Classical Heisenberg spins on the square lattice, with J₁, J₂ and J₅

The infinite square lattice consists of the integer points (x, y), with metric R² = x² + y². Each site has a classical unit vector S in three dimensions, and H = Σ J Sᵢ·Sⱼ, counting each pair once, with couplings labelled by symmetry class.

class | R² | example | pairs per site
1 | 1 | (0,0) to (1,0) | 2
2 | 2 | (0,0) to (1,1) | 2
5 | 8 | (0,0) to (2,2) | 2

Bound the ground-state energy per site, E₀, for (J₁, J₂, J₅) = (6, 3, 1), (10, 5, −6), (−5, −3, 1) and (−4, 2, 1).

The Luttinger–Tisza method relaxes |S| = 1 on every site to ⟨|S|²⟩ = 1 on average. The energy is then a quadratic form in Fourier modes, so E₀ ≥ min λ(k), where λ is Λ = ½ Σ J e^(ik·r), summed over the separations r. Here k·r = ux + vy.
Λ = J₁(cos u + cos v) + 2J₂ cos u cos v + 2J₅ cos 2u cos 2v

Symmetric points of the zone give:
k₁ = (0°, 0°): 2J₁ + 2J₂ + 2J₅
k₂ = (180°, 0°): 2J₅ − 2J₂
k₃ = (180°, 180°): 2J₂ + 2J₅ − 2J₁

For (6, 3, 1), in terms of each class's mean C = ⟨Sᵢ·Sⱼ⟩, the energy per site is E = 12C₁ + 6C₂ + 2C₅ ≥ −20. A squared sum of the spins a, b, c, … of a cluster is never negative, and averaging it over the cluster's symmetry images constrains these means. Brackets give the classes of its pairs.
On the square a (0,0), b (1,0), c (0,1), d (1,1) [ab, ac, bd, cd in class 1; ad, bc in 2], ⟨|a + b + c + d|²⟩ = 4 + 8C₁ + 4C₂, so L₁ = 1 + 2C₁ + C₂ ≥ 0. So E + 8 = 6L₁ + 2(1 + C₅) ≥ 0.
In floating point, λ = 20, −4, −4 at the symmetric points. A numerical search suggests the line k = (2q, q). Along it, with t = cos q, λ = 32t⁶ − 48t⁴ + 12t³ + 32t² − 8, which is least at t = 0. The least found is −8, at k = (180°, 90°).
Coplanar spins at azimuth k·r on the site at r, with k = (180°, 90°), all at polar angle 90° (as whenever none is given), have C = (−1/2, 0, −1) and E = −8. So E₀ = −8. Relative to the size of the upper bound, the gaps were 150% (bonds) and 0 (squares). The lower bound used only ⟨|S|²⟩ = 1, so it holds for every mode. The uniform mode has eigenvalue 20, so at magnetization M, E ≥ −8 + 28M², and a field h ≥ 56, which adds −hM, saturates the spins.

For (10, 5, −6), E = 20C₁ + 10C₂ − 12C₅ ≥ −42. Better, E + 22 = 10L₁ + 12(1 − C₅) ≥ 0.
Here λ = 18, −22, −22 at the symmetric points. The least found is −22, at k₂ and k₃.
Collinear spins with k = (180°, 0°) have C = (0, −1, 1) and E = −22. So E₀ = −22. The gaps were 91% (bonds) and 0 (squares).

For (−5, −3, 1), E = −10C₁ − 6C₂ + 2C₅ ≥ −18.
On the straight row a (0,0), b (1,1), c (2,2) [ab, bc in 2; ac in 5], ⟨|a − 2b + c|²⟩ = 6 − 8C₂ + 2C₅, so L₂ = 3 − 4C₂ + C₅ ≥ 0.
On (0,0), (1,0), (0,1) [ab, ac in 1; bc in 2], ⟨|2a − b − c|²⟩ = 6 − 8C₁ + 2C₂, so L₃ = 3 − 4C₁ + C₂ ≥ 0. So E + 14 = 2L₂ + 2L₃ + 2(1 − C₁) ≥ 0.
Here λ = −14, 8, 6 at the symmetric points. The least found is −14, at k₁.
Collinear spins with k = (0°, 0°) have C = (1, 1, 1) and E = −14. So E₀ = −14. The gaps were 29% (bonds) and 0 (squares).

For (−4, 2, 1), E = −8C₁ + 4C₂ + 2C₅ ≥ −14.
On the sites of L₁, ⟨|a − b − c + d|²⟩ = 4 − 8C₁ + 4C₂, so L₄ = 1 − 2C₁ + C₂ ≥ 0. So E + 6 = 4L₄ + 2(1 + C₅) ≥ 0.
Here λ = −2, −2, 14 at the symmetric points. A numerical search suggests the line k = (−q, 180° + 2q). Along it, with t = cos q, λ = 32t⁶ − 48t⁴ − 8t³ + 28t² − 6, which is least at t = 0. The least found is −6, at k = (90°, 0°).
Coplanar spins with k = (90°, 0°) have C = (1/2, 0, −1) and E = −6. So E₀ = −6. The gaps were 133% (bonds) and 0 (squares).